Lattice gas on the lattice of A15 chains, with V₁, V₂, V₃, V₄ and V₄′

The infinite lattice of A15 chains has sites (0,2,−1), (2,−1,0), (2,1,0), (0,2,1), (−1,0,2), (1,0,2), repeated with periods (4,0,0), (0,4,0) and (0,0,4), with metric R² = x² + y² + z². Each site has an occupation n = 0 or 1, and H = Σ V nᵢnⱼ, counting each pair once, with couplings labelled by symmetry class.

class | R² | example | pairs per site
1 | 4 | (2,−1,0) to (2,1,0) | 1
2 | 6 | (2,1,0) to (0,2,1) | 4
3 | 14 | (−2,1,0) to (1,0,2) | 8
4 | 16 | (−2,1,0) to (2,1,0), no site at its midpoint | 2
4′ | 16 | (2,−3,0) to (2,1,0), a site at its midpoint | 1

Bound the least energy per site E₀ at each density θ from 0 to 1/2, for (V₁, V₂, V₃, V₄, V₄′) = (4, 2, 1, −1, −1) and (6, 4, 1, 2, −1).

With spatial averages θ = ⟨n⟩ and P = ⟨nᵢnⱼ⟩, the energy per site is E = V₁P₁ + 4V₂P₂ + 8V₃P₃ + 2V₄P₄ + V₄′P₄′. An inequality that holds in every state of a small cluster can be averaged over all the cluster's symmetry images. That makes it a linear constraint on these moments in any configuration, periodic or not. Below, a, b, c, … are the values on a cluster's sites, in order, and brackets give the classes of their pairs. Coexisting domains of two structures attain the chord between their points (θ, E). Kanamori's method proves a chord to be E₀ by writing E minus the chord as a sum of nonnegative terms.

For (4, 2, 1, −1, −1), E = 4P₁ + 8P₂ + 8P₃ − 2P₄ − P₄′. A search of periodic cells suggests these structures, with moments (θ, P₁, P₂, P₃, P₄, P₄′):
I: the empty lattice; (0, 0, 0, 0, 0, 0); E = 0
II: particles only where z ≡ 1 mod 4 (6-site cell, space group P-4m2); (1/6, 0, 0, 0, 1/6, 1/6); E = −1/2
III: particles only where x ≡ 1 mod 2 (6-site cell, space group P4₂/mmc); (1/3, 1/3, 0, 0, 1/3, 1/3); E = 1/3
IV: particles only where z ≡ 1, 2 mod 4 (6-site cell, space group Pmm2); (1/2, 1/3, 1/6, 1/6, 1/2, 1/2); E = 5/2

On the pair a (−2,1,0), b (2,1,0) [in class 4], L₁ = ⟨b(1−a)⟩ = θ − P₄ ≥ 0.
On (2,−3,0), (2,1,0) [in class 4′], L₂ = ⟨b(1−a)⟩ = θ − P₄′ ≥ 0.
Chord I–II is exact, as E + 3θ = 2L₁ + L₂ + 4P₁ + 8P₂ + 8P₃ ≥ 0.
On the 6-site cluster a (0,2,−1), b (2,−1,0), c (2,1,0), d (0,2,1), e (−1,0,2), f (1,0,2) [ad, bc, ef in class 1; ac, bf, cd, cf, de, df in 2; ab, ae, af, bd, be, ce in 3], the integer N = a+b+c+d+e+f has ⟨N⟩ = 6θ and ⟨N²⟩ = 6θ + 6P₁ + 12P₂ + 12P₃, so (N−1)(N−2) ≥ 0 gives L₃ = 1 − 6θ + 3P₁ + 6P₂ + 6P₃ ≥ 0.
Chord II–III is exact, as E − (5θ − 4/3) = 2L₁ + L₂ + (4/3)L₃ ≥ 0.
On the sites of L₃, N = a+b+c+d+e+f has ⟨N⟩ = 6θ and ⟨N²⟩ = 6θ + 6P₁ + 12P₂ + 12P₃, so (N−2)(N−3) ≥ 0 gives L₄ = 1 − 4θ + P₁ + 2P₂ + 2P₃ ≥ 0.
Chord III–IV is exact, as E − (13θ − 4) = 2L₁ + L₂ + 4L₄ ≥ 0.

So at chemical potential μ the ground state has θ = 1/6 for −3 < μ < 5 and θ = 1/3 for 5 < μ < 13. A linear program at fixed θ also bounds E₀, starting from the range that the one-site moment leaves each term alone (Fréchet's inequalities). The table gives its bound at the θ of II, III and IV as larger clusters are admitted, and the worst gap there, relative to the 7/4 by which IV beats a random arrangement with the same θ, which has E = 17/4.

θ | 1/6 | 1/3 | 1/2 | gap
each term alone (Fréchet) | −1/2 | −1 | −3/2 | 229%
plus L on ≤ 6 sites | −1/2 | 1/3 | 5/2 | 0

For (6, 4, 1, 2, −1), E = 6P₁ + 16P₂ + 8P₃ + 4P₄ − P₄′. The candidates are:
I: θ = 0, E = 0
V: particles only where 2x + y + z ≡ 0 mod 8 (12-site cell, space group P4₂/nnm); (1/6, 0, 0, 0, 0, 1/6); E = −1/6
VI: particles only at (−1,0,−2), (3,0,−2), (0,−2,−1), (0,2,1), (1,0,2), (5,0,2), (0,−2,3), (0,2,5), with periods (4,4,4), (4,−4,4), (−4,4,4) (24-site cell, space group I4₁/acd); (1/3, 0, 1/12, 1/12, 0, 1/3); E = 5/3
VII: particles only at (−1,0,−2), (3,0,−2), (0,−2,−1), (−2,−1,0), (2,1,0), (−2,3,0), (2,5,0), (0,2,1), (1,0,2), (5,0,2), (0,−2,3), (0,2,5), with periods (4,4,4), (4,−4,4), (−4,4,4) (24-site cell, space group Ia-3d); (1/2, 0, 1/4, 1/4, 0, 1/2); E = 11/2

Chord I–V is exact, as E + θ = L₂ + 6P₁ + 16P₂ + 8P₃ + 4P₄ ≥ 0.
On a (0,2,−1), b (−2,1,0), c (2,1,0), d (0,2,1), e (−1,0,2), f (1,0,2) [ad, ef in 1; ab, ac, bd, be, cd, cf, de, df in 2; ae, af, bf, ce in 3; bc in 4], N = a+b+c+d+e+f has ⟨N⟩ = 6θ and ⟨N²⟩ = 6θ + 4P₁ + 16P₂ + 8P₃ + 2P₄, so (N−1)(N−2) ≥ 0 gives L₅ = 1 − 6θ + 2P₁ + 8P₂ + 4P₃ + P₄ ≥ 0.
Chord V–VI is exact, as E − (11θ − 2) = L₂ + 2L₅ + 2P₁ + 2P₄ ≥ 0.
On the tetrahedron a (0,2,−1), b (−2,1,0), c (2,1,0), d (0,2,1) [ad in 1; ab, ac, bd, cd in 2; bc in 4], N = a+b+c+d has ⟨N⟩ = 4θ and ⟨N²⟩ = 4θ + 2P₁ + 8P₂ + 2P₄, so (N−1)(N−2) ≥ 0 gives L₆ = 1 − 4θ + P₁ + 4P₂ + P₄ ≥ 0.
Chord VI–VII is exact, as E − (23θ − 6) = L₂ + 4L₄ + 2L₆ + 2P₄ ≥ 0.
So θ = 1/6 for −1 < μ < 11 and θ = 1/3 for 11 < μ < 23. At θ = 1/2 the linear program's bound, with Fréchet's inequalities always kept, drops from 11/2 to 25/6 without L₄ and 7/2 without L₆. No other single L matters there.

The searches whose results were kept took 0.02 s, with candidate clusters and inequalities already listed.